Local energies for two electrons on a graph of five sites and seven bonds

The bonds ⟨ij⟩ are 1–2, 1–3, 1–4, 2–3, 2–4, 3–4, 4–5. An up and a down electron hop with amplitude −t, and have energy U on the same site and V on bonded sites. Enclose the lowest eigenvalue E₀ for
  (a) t = 2; U = −4; V = 1
  (b) t = 2 on 4–5 and 1 elsewhere; U = 3; V = 3
  (c) t = 1 on 1–4, 2–4, 3–4 and 2 elsewhere; U = 3; V = 1

Bounds are rounded outwards (lower ones down, upper ones up). Percentages come from the rounded numbers as printed.

(a) Let ψ depend on the particles' sites, in the order named. No off-diagonal element is positive, so by Perron–Frobenius some ground state is nonnegative and has every symmetry. Up to the site permutations (1 2 3) and (1 2), and exchanging the electrons, the amplitudes (with their weights) are ψ₁ on [1,1] (3), ψ₂ on [1,2] (6), ψ₃ on [1,4] (6), ψ₄ on [1,5] (6), ψ₅ on [4,4] (1), ψ₆ on [4,5] (2), ψ₇ on [5,5] (1). The weight w counts the configurations that share an amplitude. H is symmetric for the squared norm Σ wψ², and ⟨H⟩ = Σ wψ(Hψ)/Σ wψ². On the amplitudes, H acts as
  (Hψ)₁ = −4ψ₁ − 8ψ₂ − 4ψ₃
  (Hψ)₂ = −4ψ₁ − 3ψ₂ − 4ψ₃
  (Hψ)₃ = −2ψ₁ − 4ψ₂ − 3ψ₃ − 2ψ₄ − 2ψ₅
  (Hψ)₄ = −2ψ₃ − 4ψ₄ − 2ψ₆
  (Hψ)₅ = −12ψ₃ − 4ψ₅ − 4ψ₆
  (Hψ)₆ = −6ψ₄ − 2ψ₅ + ψ₆ − 2ψ₇
  (Hψ)₇ = −4ψ₆ − 4ψ₇
The row sums are −16, −11, −13, −8, −20, −9, −8, so E₀ ≥ −20 (Gershgorin).

For any positive ψ, the lowest level is a weighted average of the entry-by-entry ratios Hψ/ψ, as the overlap of ψ with that nonnegative ground state shows. So the least ratio is a lower bound (Barta), while ⟨H⟩ is an upper bound. ψ = (5, 4, 4, 2, 6, 2, 1) gives Hψ = (−68, −48, −54, −20, −80, −24, −12), with ratios of about −13.6, −12, −13.5, −10, −13.33, −12, −12. The least gives E₀ ≥ −68/5 = −13.6, and ⟨H⟩ = (−1020 − 1152 − 1296 − 240 − 480 − 96 − 12)/(75 + 96 + 96 + 24 + 36 + 8 + 1) = −179/14 ≤ −12.7857.

ψ = (14, 10, 11, 4, 17, 5, 3) gives Hψ = (−180, −130, −143, −48, −220, −59, −32), with ratios of about −12.86, −13, −13, −12, −12.94, −11.8, −10.67. The least gives E₀ ≥ −13, and ⟨H⟩ = (−7560 − 7800 − 9438 − 1152 − 3740 − 590 − 96)/(588 + 600 + 726 + 96 + 289 + 50 + 9) ≤ −12.8821.

ψ = (65, 47, 51, 16, 78, 20, 9) gives Hψ = (−840, −605, −659, −206, −1004, −250, −116), with ratios of about −12.92, −12.87, −12.92, −12.875, −12.87, −12.5, −12.89. The least gives E₀ ≥ −168/13 ≥ −12.9231, and ⟨H⟩ = (−163800 − 170610 − 201654 − 19776 − 78312 − 10000 − 1044)/(12675 + 13254 + 15606 + 1536 + 6084 + 800 + 81) ≤ −12.8946.

Hence −12.9231 ≤ E₀ ≤ −12.8946, a gap of 0.32% of the trial energy's depth below the best unsymmetrized configuration (at −4). Numerically (uncertified) E₀ ≈ −12.8949, so the lower bound has 99% of the slack.

(b) Now
  (Hψ)₁ = 3ψ₁ − 4ψ₂ − 2ψ₃
  (Hψ)₂ = −2ψ₁ + ψ₂ − 2ψ₃
  (Hψ)₃ = −ψ₁ − 2ψ₂ + ψ₃ − 2ψ₄ − ψ₅
  (Hψ)₄ = −2ψ₃ − 2ψ₄ − ψ₆
  (Hψ)₅ = −6ψ₃ + 3ψ₅ − 4ψ₆
  (Hψ)₆ = −3ψ₄ − 2ψ₅ + 3ψ₆ − 2ψ₇
  (Hψ)₇ = −4ψ₆ + 3ψ₇
The row sums are −3, −3, −5, −5, −7, −4, −1, so E₀ ≥ −7.

ψ = (1, 1, 2, 2, 3, 2, 1) gives Hψ = (−5, −5, −8, −10, −11, −8, −5), with ratios of about −5, −5, −4, −5, −3.67, −4, −5. The least gives E₀ ≥ −5, and ⟨H⟩ = (−15 − 30 − 96 − 120 − 33 − 32 − 5)/(3 + 6 + 24 + 24 + 9 + 8 + 1) = −331/75 ≤ −4.4133.

ψ = (8, 8, 14, 17, 19, 14, 8) gives Hψ = (−36, −36, −63, −76, −83, −63, −32), with ratios of about −4.5, −4.5, −4.5, −4.47, −4.37, −4.5, −4. The least gives E₀ ≥ −9/2 = −4.5, and ⟨H⟩ = (−864 − 1728 − 5292 − 7752 − 1577 − 1764 − 256)/(192 + 384 + 1176 + 1734 + 361 + 392 + 64) ≤ −4.4696.

ψ = (37, 37, 64, 77, 85, 63, 34) gives Hψ = (−165, −165, −286, −345, −381, −280, −150), with ratios of about −4.46, −4.46, −4.47, −4.48, −4.48, −4.44, −4.41. The least gives E₀ ≥ −381/85 ≥ −4.4824, and ⟨H⟩ = (−18315 − 36630 − 109824 − 159390 − 32385 − 35280 − 5100)/(4107 + 8214 + 24576 + 35574 + 7225 + 7938 + 1156) ≤ −4.4703.

Hence −4.4824 ≤ E₀ ≤ −4.4703, a gap of 0.27% of the trial energy's depth below the best unsymmetrized configuration (at 0). Numerically E₀ ≈ −4.4704, so the lower bound has over 99% of the slack.

(c) Now
  (Hψ)₁ = 3ψ₁ − 8ψ₂ − 2ψ₃
  (Hψ)₂ = −4ψ₁ − 3ψ₂ − 2ψ₃
  (Hψ)₃ = −ψ₁ − 2ψ₂ − 3ψ₃ − 2ψ₄ − ψ₅
  (Hψ)₄ = −2ψ₃ − 4ψ₄ − ψ₆
  (Hψ)₅ = −6ψ₃ + 3ψ₅ − 4ψ₆
  (Hψ)₆ = −3ψ₄ − 2ψ₅ + ψ₆ − 2ψ₇
  (Hψ)₇ = −4ψ₆ + 3ψ₇
The row sums are −7, −9, −9, −7, −7, −6, −1, so E₀ ≥ −9.

ψ = (5, 6, 5, 3, 4, 2, 1) gives Hψ = (−43, −48, −42, −24, −26, −17, −5), with ratios −8.6, −8, −8.4, −8, −6.5, −8.5, −5. The least gives E₀ ≥ −43/5 = −8.6, and ⟨H⟩ = (−645 − 1728 − 1260 − 432 − 104 − 68 − 5)/(75 + 216 + 150 + 54 + 16 + 8 + 1) = −2121/260 ≤ −8.1576.

ψ = (13, 15, 13, 8, 9, 5, 2) gives Hψ = (−107, −123, −107, −63, −71, −41, −14), with ratios of about −8.23, −8.2, −8.23, −7.875, −7.89, −8.2, −7. The least gives E₀ ≥ −107/13 ≥ −8.2308, and ⟨H⟩ = (−4173 − 11070 − 8346 − 3024 − 639 − 410 − 28)/(507 + 1350 + 1014 + 384 + 81 + 50 + 4) = −923/113 ≤ −8.1681.

ψ = (66, 76, 65, 37, 44, 24, 9) gives Hψ = (−540, −622, −531, −302, −354, −193, −69), with ratios of about −8.18, −8.18, −8.17, −8.16, −8.05, −8.04, −7.67. The least gives E₀ ≥ −311/38 ≥ −8.1843, and ⟨H⟩ = (−106920 − 283632 − 207090 − 67044 − 15576 − 9264 − 621)/(13068 + 34656 + 25350 + 8214 + 1936 + 1152 + 81) ≤ −8.1715.

Hence −8.1843 ≤ E₀ ≤ −8.1715, a gap of 0.16% of the trial energy's depth below the best unsymmetrized configuration (at 0). Numerically E₀ ≈ −8.1718, so the lower bound has 98% of the slack.